The 6dδ level of SiH¹⁴⁺ at R = 3 bohr

An electron in ℝ³ has H = −½Δ − 14/r_A − 1/r_B in atomic units, with A and B fixed 3 apart. In ξ = (r_A+r_B)/3 and η = (r_B−r_A)/3, 6dδ has axial angular momentum m = 2, 3 nodes in ξ and no node in η. We enclose the 6dδ eigenvalue E.

Bounds are rounded outwards (lower ones down, upper ones up). Gaps and percentages come from the printed numbers, unless stated otherwise.

At R = 0 the level is the 6d state of charge 15, at −25/8. At large R, 6dδ becomes A's n = 6 parabolic state with n₁ = 3, n₂ = 0, at −49/18.

With E = −(2/9)p², 2r_Ar_B(H−E) splits into
X = −∂(ξ²−1)∂ + 4/(ξ²−1) + p²(ξ²−1) − 45ξ on ξ > 1 and Y = −∂(1−η²)∂ + 4/(1−η²) + p²(1−η²) − 39η on |η| < 1.
Let α be X's fourth eigenvalue, and β Y's lowest. Both grow with p, and they cancel at the p of 6dδ. So any p and λ with α ≥ λ ≥ −β prove E ≥ −(2/9)p², and the reverse inequalities prove the reverse.

For a lower bound take p = 3.65 and λ = 6.5, and put ν = 45/2p = 450/73 and x = 7.3(ξ−1). Expand in Laguerre functions, f = x e^(−x/2) Σ cₖLₖ⁽²⁾(x), whose squared norms go as the binomials C(k+2,2). X is the diagonal 14.6(k+3/2) − ν(ν−1) − 45, plus D†D with D = x d/dx + x/2 − 377/73, minus 14.6/(x+14.6). D†D is a sum of squares that link neighbouring k. The last term is −1 plus more squares, since f²x/(x+14.6) is the minimum of (f−d)² + xd²/14.6 over a second series d with coefficients dₖ. Dropping the squares that reach k ≥ 5 can only lower X − 6.5. It leaves a diagonal tail ≥ 10.5 and this form, exact in the proof and rounded here:
−62.44c₀² − 143.5c₁² − 199.4c₂² − 186.4c₃² − 60.53c₄² + (4.164c₀ + 3c₁)² + 3(3.164c₁ + 4c₂)² + 6(2.164c₂ + 5c₃)² + 10(1.164c₃ + 6c₄)² + (c₀ − d₀)² + 3(c₁ − d₁)² + 6(c₂ − d₂)² + 10(c₃ − d₃)² + 15(c₄ − d₄)² + 0.2055(d₀ − d₁)² + 0.8219(d₁ − d₂)² + 2.055(d₂ − d₃)² + 4.110(d₃ − d₄)².
Gaussian elimination, here and below on the exact form, gives the pivots 1.21 (d₀), −44.9 (c₀), 3.99 (d₁), −100 (c₁), 8.71 (d₂), −107 (c₂), 15.7 (d₃), 18.9 (c₃), 17.6 (d₄), 55.2 (c₄). Each negative one counts an eigenvalue under λ, and with 3 negative pivots, α ≥ 6.5.

On series Σ (2l+1)uₗPₗ⁽²⁾(η) of associated Legendre functions, Y + 6.5 has the form Σ C(l+2,4)[(2l+1)(l²+l−32.5)uₗ² + 39(l+3)(uₗ−uₗ₊₁)² + 13.3225(l+3)(l+4)(uₗ−uₗ₊₂)²/(2l+3)]. Dropping the squares that reach l ≥ 8 leaves a tail ≥ 39.5 and this symmetric 6×6 band matrix:
l | diagonal | to l+1 | to l+2 | pivot
2 | 119.6 | −195 | −57.10 | 120
3 | 958.4 | −1170 | −310.9 | 640
4 | 4652 | −4095 | −1017 | 2133
5 | 16946 | −10920 | −2583 | 6405
6 | 45152 | −24570 | – | 17608
7 | 71568 | – | – | 19829
With no negative pivot, β ≥ −6.5 and E ≥ −(2/9)(3.65)² ≥ −2.961.

For an upper bound keep every square, but set the coefficients with k ≥ 5 or l ≥ 8 to zero, which can only raise α and β. At p = 3.61, λ = 5.7 and ν = 2250/361, X − 5.7 gives
−62.65c₀² − 144.6c₁² − 202.6c₂² − 193.3c₃² − 73.41c₄² + (4.233c₀ + 3c₁)² + 3(3.233c₁ + 4c₂)² + 6(2.233c₂ + 5c₃)² + 10(1.233c₃ + 6c₄)² + 15(0.2327c₄)² + (c₀ − d₀)² + 3(c₁ − d₁)² + 6(c₂ − d₂)² + 10(c₃ − d₃)² + 15(c₄ − d₄)² + 0.2078(d₀ − d₁)² + 0.8310(d₁ − d₂)² + 2.078(d₂ − d₃)² + 4.155(d₃ − d₄)² + 7.271d₄²,
with pivots 1.21 (d₀), −44.6 (c₀), 4.00 (d₁), −100 (c₁), 8.74 (d₂), −108 (c₂), 15.8 (d₃), 15.8 (c₃), 24.8 (d₄), −44.4 (c₄), so α < 5.7. Y + 5.7 gives Σ C(l+2,4)[(2l+1)(l²+l−33.3)uₗ² + 39(l+3)(uₗ−uₗ₊₁)² + 13.0321(l+3)(l+4)(uₗ−uₗ₊₂)²/(2l+3)], which is about −35500 at (u₂, u₃, u₄, u₅, u₆, u₇) = (100, 54, 24, 9, 3, 1). So β < −5.7 and E < −2.896.

Keeping N Laguerre and L Legendre terms, and tuning p, gives these bounds on E. The spreads are the distances between the two bounds on α, and on β, at the true p.
N | L | α spread | β spread | lower | upper | gap/(−E) | time
0 | 0 | – | – | −5.99 | none | – | 5 ms
5 | 2 | 0.004 | 32 | −4.28 | −2.49 | 61% | 8 ms
5 | 4 | 0.004 | 10 | −3.39 | −2.86 | 18% | 9 ms
5 | 6 | 0.004 | 0.4 | −2.934 | −2.912 | 0.75% | 7 ms
5 | 8 | 0.004 | 0.004 | −2.91460 | −2.91422 | 0.013% | 8 ms
6 | 10 | 4×10⁻⁵ | 2×10⁻⁵ | −2.9143428 | −2.9143401 | 9.3×10⁻⁵% | 9 ms
8 | 12 | 4×10⁻⁸ | 3×10⁻⁸ | −2.9143411258 | −2.9143411222 | 1.2×10⁻⁷% | 10 ms
The first row, with no squares, solves 18p + 22.5/p − 506.25/p² = 79. With long cuts but one whole group of squares omitted, the bound is −3.78 without D†D (30% too low), −3.71 without 39(1−η) (27% too low), −3.27 without p²(1−η²) (12% too low) and −2.929 without the differences of the dₖ (0.50% too low).

Uncertified, the eigenfunctions of X and Y for 6dδ have ⟨ξ⟩ = 2.093, ⟨ξ²⟩ = 5.284, ⟨η⟩ = 0.717 and ⟨η²⟩ = 0.539. So ⟨1/r_A⟩ = (2/3)(2.093 + 0.717)/(5.284 − 0.539) = 0.395, ⟨1/r_B⟩ = (2/3)(2.093 − 0.717)/(5.284 − 0.539) = 0.193. Their unrounded values give ⟨−½Δ⟩ = 2.81 and, by the virial theorem, dE/dR = 0.036.

Going through the components of 6d, cuts that reach a gap of 0.01% before rounding give:
level | ξ, η nodes | p | N | L | E
6dσ | 3, 2 | 3.6 | 6 | 12 | [−2.9567, −2.9566]
6dπ | 3, 1 | 3.6 | 6 | 10 | [−2.9329, −2.9327]
6dδ | 3, 0 | 3.6 | 5 | 9 | [−2.9145, −2.9142]
This proves 6dσ < 6dπ < 6dδ.